Grand potential of free fermions on a two-dimensional net with coordination 3, 4, 5 and 6 at T = 1/2

The infinite net has sites A to E in each cell (r₁,r₂). The bonds are A–B, A–C, A–C(0,−1), A–D(0,−1), B–B(0,1), B–C, B–E, B–E(0,−1), C–D, D–D(0,1), D–E(−1,0) and their translates, where a bare letter means cell 0. Spinless fermions hop with the one-particle matrix h, whose elements are −1 on every bond, with site energies 0 on A, C, D, E and 2 on B measured from the chemical potential. With Boltzmann's constant 1, bound W = 1/5 − T ln 2 − Ω, where Ω is the grand potential per site.

Bounds are rounded outwards (lower ones down, upper ones up), and the gaps between them come from the printed numbers.

Over h's eigenvalues ε, Ω = ⟨ε⟩/2 − T⟨ln 2cosh(ε/2T)⟩. So W is the mean of g(x) = (1/2) ln cosh(√x) over the spectrum of x = h². As a sum of T ln(1 + x/ν²) over Matsubara frequencies ν, g has derivatives of alternating sign. The absolute entries of h map the site weights (1, 2, 1, 1, 1) to (5, 12, 5, 5, 5), at most 6 times as much, so x ≤ 36.

Summing the squares in a row of hᵏ gives the diagonal of h²ᵏ.
At A and C, h²: 4×1² = 4; h⁴: 4² + 2×2² + 11×1² = 35; h⁶: 12² + 9² + 8² + 6² + 2×4² + 3² + 9×2² + 11×1² = 413.
At B, h²: 2² + 6×1² = 10; h⁴: 10² + 2×3² + 2×2² + 14×1² = 140; h⁶: 30² + 2×20² + 2×12² + 2×8² + 2×4² + 12×2² + 14×1² = 2210.
At D, h²: 5×1² = 5; h⁴: 5² + 2×2² + 12×1² = 45; h⁶: 2×10² + 2×9² + 7² + 2×3² + 12×2² + 14×1² = 491.
At E, h²: 3×1² = 3; h⁴: 3² + 14×1² = 23; h⁶: 2×8² + 7² + 8×2² + 22×1² = 231.

For k = 0, 1, …, the moments mₖ = ⟨xᵏ⟩ begin 1, 26/5, 278/5, 3758/5, 57278/5, 934526/5, 15903902/5, 55682600. The means of (36 − x)xᵏ begin 154/5, 658/5, 1250, 15602, 1127482/5, 17739034/5.

A Gauss, Radau or Lobatto rule replaces the spectrum by a few weighted nodes with the same moments up to order K, fixing none, one or both ends of x's range as nodes. The others are the roots of a polynomial that is orthogonal under the weight which vanishes at those ends. The rule integrates a Hermite interpolant of g, whose remainder has one sign, so rules with a node at 0 give lower bounds and the others upper bounds.
K = 1: Lobatto gives (77/90) g(0) + (13/90) g(36), so W ≥ 0.383.
   Gauss gives g(26/5), so W ≤ 0.799.
K = 2: Radau gives (357/695) g(0) + (338/695) g(139/13), so W ≥ 0.626.
   Radau gives 0.9708 g(47/11) + (51/1745) g(36) ≈ 0.675 + 0.078, so W ≤ 0.753.
K = 3: Lobatto gives 0.4707 g(0) + 0.5228 g(3125/329) + 0.006507 g(36) ≈ 0 + 0.625 + 0.017, so W ≥ 0.642.
   Gauss, from the roots of 119x² − 1927x + 3404, gives 0.73826 g(2.0179) + 0.2617 g(14.18) ≈ 0.2894 + 0.4021, so W ≤ 0.692.
K = 4: Radau, from the roots of 851x² − 18521x + 75030, gives 0.3470 g(0) + 0.49975 g(5.3820) + 0.15324 g(16.382) ≈ 0 + 0.4089 + 0.2570, so W ≥ 0.665.
   Radau, from the roots of 11032x² − 164605x + 255585, gives 0.7013 g(1.760) + 0.2972 g(13.16) + 0.001509 g(36) ≈ 0.2460 + 0.4362 + 0.0040, so W ≤ 0.687.
K = 5: Lobatto, from the roots of 255585x² − 5298347x + 20025050, gives 0.3315 g(0) + 0.495064 g(4.97197) + 0.173137 g(15.7583) + 0.0002838 g(36) ≈ 0 + 0.38322 + 0.28367 + 0.00075, so W ≥ 0.6676.
   Gauss, from the roots of 21697x³ − 567755x² + 3460154x − 2733088, gives 0.5321 g(0.9254) + 0.3583 g(7.807) + 0.1096 g(17.43) ≈ 0.1078 + 0.3771 + 0.1908, so W ≤ 0.6757.
K = 6: Radau, from the roots of 85409x³ − 2726213x² + 24312776x − 54073076, gives 0.27797 g(0) + 0.41615 g(3.351) + 0.22546 g(10.397) + 0.080422 g(18.17) ≈ 0 + 0.2420 + 0.2855 + 0.1435, so W ≥ 0.6710.
   Radau, from the roots of 2928803x³ − 73642241x² + 422356286x − 299495792, gives 0.5082 g(0.8235) + 0.36912 g(7.2928) + 0.12258 g(17.028) + 6.303×10⁻⁵ g(36) ≈ 0.09280 + 0.37131 + 0.21045 + 0.00017, so W ≤ 0.6748.

Gaps are relative to the last row's midpoint, W ≈ 0.672, and some odd K are skipped.
K | W ≥ | W ≤ | gap/W
6 | 0.6710 | 0.6748 | 0.57%
7 | 0.6713 | 0.6729 | 0.24%
8 | 0.67202 | 0.67274 | 0.11%
10 | 0.67223 | 0.67238 | 0.022%
12 | 0.672284 | 0.672314 | 0.0045%
14 | 0.6722931 | 0.6722996 | 0.00097%
16 | 0.6722949 | 0.6722964 | 0.00022%
18 | 0.67229535 | 0.67229566 | 4.6×10⁻⁵%
These rules and 20 exact moments took 0.3 s. The high-temperature series begins 13/10 − 139/60 + 1879/225 − 486863/12600 ≈ −31.31, with growing terms. Over a range of T, K = 8 gives:
T | W ≥ | W ≤
2 | 0.295175 | 0.295176
1 | 0.487148 | 0.487154
1/2 | 0.67202 | 0.67274
1/4 | 0.7957 | 0.8040
1/8 | 0.861 | 0.885

The derivatives of ½√x tanh(√x/2T) and of √x alternate too. At K = 18, the first gives the energy −0.7017684 ≤ ⟨H − μN⟩ ≤ −0.7017643 per site, hence for the entropy s = (⟨H − μN⟩ − Ω)/T, 0.2342010 ≤ s ≤ 0.2342100. The second gives −0.759 ≤ Ω ≤ −0.748 at T = 0.